The order of the low levels of LiH₅⁶⁺ (line, R = 1.5 bohr)

Two electrons move in the continuum around fixed nuclei: H(1), Li, H(2), H(3), H(4) and H(5) lie on a line in that order, with spacing R, where R = 1.5. In atomic units Ĥ = h₁ + h₂ + 1/r₁₂, with h = −∇²/2 − 1/r_H(1) − 3/r_Li − 1/r_H(2) − 1/r_H(3) − 1/r_H(4) − 1/r_H(5). Energies omit the nuclear repulsion, 3·1/1.5 + 2·3/1.5 + 3·1/3 + 3/3 + 2·1/4.5 + 3/4.5 + 1/6 + 3/6 + 1/7.5 ≈ 9.911. The point group is C∞v, of whose rotations about the z axis only multiples of 45° are used to sort the states. Levels are numbered 1¹Σ⁺, 2¹Σ⁺, … in each sector. How much of their order can be proved?

Bounds are rounded outwards (lower ones down, upper ones up). Gaps come from the printed numbers.

The states of h below −1.6 are counted by the eigenvalues above 1 of its Birman–Schwinger kernel. Expanding that in 1710 Sturmians, with a bound on the rest, shows that eigenvalue number 20 is at most 0.991, so there are only 19: 9×σ + 4×π + δ. Gaussian orbitals |i⟩ approximate those, and 5×σ + 2×π more allow for correlation. Bounds on their residuals prove h ≥ Σ eᵢ|i⟩⟨i| − 1.6(1 − P), where P projects on all 28. These are the main ones used below, with their radius about the centre of charge, their mean inverse distance from each kind of centre (which shows where they sit) and their e:

orbital | √⟨r²⟩ | ⟨1/r_H(1)⟩ | ⟨1/r_Li⟩ | ⟨1/r_H(2)⟩ | ⟨1/r_H(3)⟩ | ⟨1/r_H(4)⟩ | ⟨1/r_H(5)⟩ | e
1σ | 1.77 | 0.66 | 2.99 | 0.68 | 0.34 | 0.22 | 0.17 | −6.564
2σ | 1.32 | 0.39 | 0.71 | 1.30 | 0.72 | 0.36 | 0.23 | −3.729
3σ | 2.59 | 0.80 | 0.63 | 0.49 | 0.68 | 0.50 | 0.27 | −3.175
4σ | 2.70 | 0.65 | 0.65 | 0.52 | 0.59 | 0.61 | 0.33 | −3.003
1π | 2.1 | 0.51 | 0.85 | 0.60 | 0.35 | 0.23 | 0.17 | −2.910
5σ | 3.0 | 0.24 | 0.42 | 0.47 | 0.67 | 0.79 | 0.66 | −2.540
2π | 2.3 | 0.34 | 0.45 | 0.54 | 0.53 | 0.36 | 0.24 | −2.249

Without repulsion a configuration has its bare energy, the sum of its e. A state with an electron outside P is only known to lie above −6.564 − 1.6 = −8.164, a ceiling on every bound from these orbitals. Bazley's projection restores part of the repulsion: by Cauchy–Schwarz, 1/r₁₂ is at least the operator that is (Q r₁₂ Q)⁻¹ on a set Q of configurations and 0 elsewhere, so that replacement lowers every level. Here Q holds all 784 products, and the true Ĥ in the same space gives upper bounds (55 s). Each gap is relative to the level's distance below the one-electron ion at −6.560.

level | leading configuration (uncertified) | its bare energy | lower | upper | gap
1¹Σ⁺ | (1σ)² 96% | −6.564 − 6.564 = −13.128 | −11.565 | −11.395 | 3.5%
1³Σ⁺ | 1σ 2σ 89% | −6.564 − 3.729 = −10.293 | −9.741 | −9.728 | 0.41%
2¹Σ⁺ | 1σ 2σ 81% | −6.564 − 3.729 = −10.293 | −9.705 | −9.681 | 0.77%
2³Σ⁺ | 1σ 3σ 52% | −6.564 − 3.175 = −9.739 | −9.301 | −9.287 | 0.51%
3¹Σ⁺ | 1σ 3σ 45% | −6.564 − 3.175 = −9.739 | −9.271 | −9.245 | 0.97%
3³Σ⁺ | 1σ 4σ 54% | −6.564 − 3.003 = −9.567 | −9.007 | −8.985 | 0.91%
4¹Σ⁺ | 1σ 3σ 39% | −6.564 − 3.175 = −9.739 | −8.931 | −8.885 | 2.0%
1³Π | 1σ 1π 92% | −6.564 − 2.910 = −9.474 | −8.797 | −8.777 | 0.90%
4³Σ⁺ | 1σ 5σ 83% | −6.564 − 2.540 = −9.104 | −8.758 | −8.742 | 0.73%
1¹Π | 1σ 1π 84% | −6.564 − 2.910 = −9.474 | −8.747 | −8.713 | 1.6%
5¹Σ⁺ | 1σ 5σ 60% | −6.564 − 2.540 = −9.104 | −8.712 | −8.665 | 2.2%
2³Π | 1σ 2π 84% | −6.564 − 2.249 = −8.813 | −8.416 | −8.398 | 0.98%
2¹Π | 1σ 2π 75% | −6.564 − 2.249 = −8.813 | −8.400 | −8.373 | 1.5%

The same calculation puts every other level at −8.332 or above, so exactly 5·1 + 2·2 + 4·3 + 2·6 = 33 states lie lower, counting each level's spin and spatial degeneracy. The proved order is 1¹Σ⁺ < 1³Σ⁺ < 2¹Σ⁺ < 2³Σ⁺ < 3¹Σ⁺ < 3³Σ⁺ < 4¹Σ⁺ < 1³Π < {4³Σ⁺, 1¹Π} < 5¹Σ⁺ < {2³Π, 2¹Π}, with overlapping enclosures in braces.

Separate Temple–Lehmann bounds with correlated Gaussians narrow 1¹Σ⁺ to [−11.4093098, −11.4092944], 1³Σ⁺ to [−9.73109, −9.73004] and 1³Π to [−8.78702, −8.78035].

Where one configuration makes up at least half of both a triplet and a singlet of the same symmetry, the best of these enclosures test Hund's rule. The means are those of the pure configuration in each spin:

configuration | levels | ⟨r₁₂⟩ | ⟨1/r₁₂⟩ | singlet − triplet | lower level
1σ 2σ | 1³Σ⁺, 2¹Σ⁺ | 1.91, 1.83 | 0.624, 0.723 | [0.02504, 0.05009] | triplet
1σ 1π | 1³Π, 1¹Π | 1.59, 1.48 | 0.752, 0.886 | [0.03335, 0.07402] | triplet
1σ 5σ | 4³Σ⁺, 5¹Σ⁺ | 3.91, 3.90 | 0.357, 0.408 | [0.030, 0.093] | triplet
1σ 2π | 2³Π, 2¹Π | 2.77, 2.76 | 0.438, 0.458 | [−0.002, 0.043] | undecided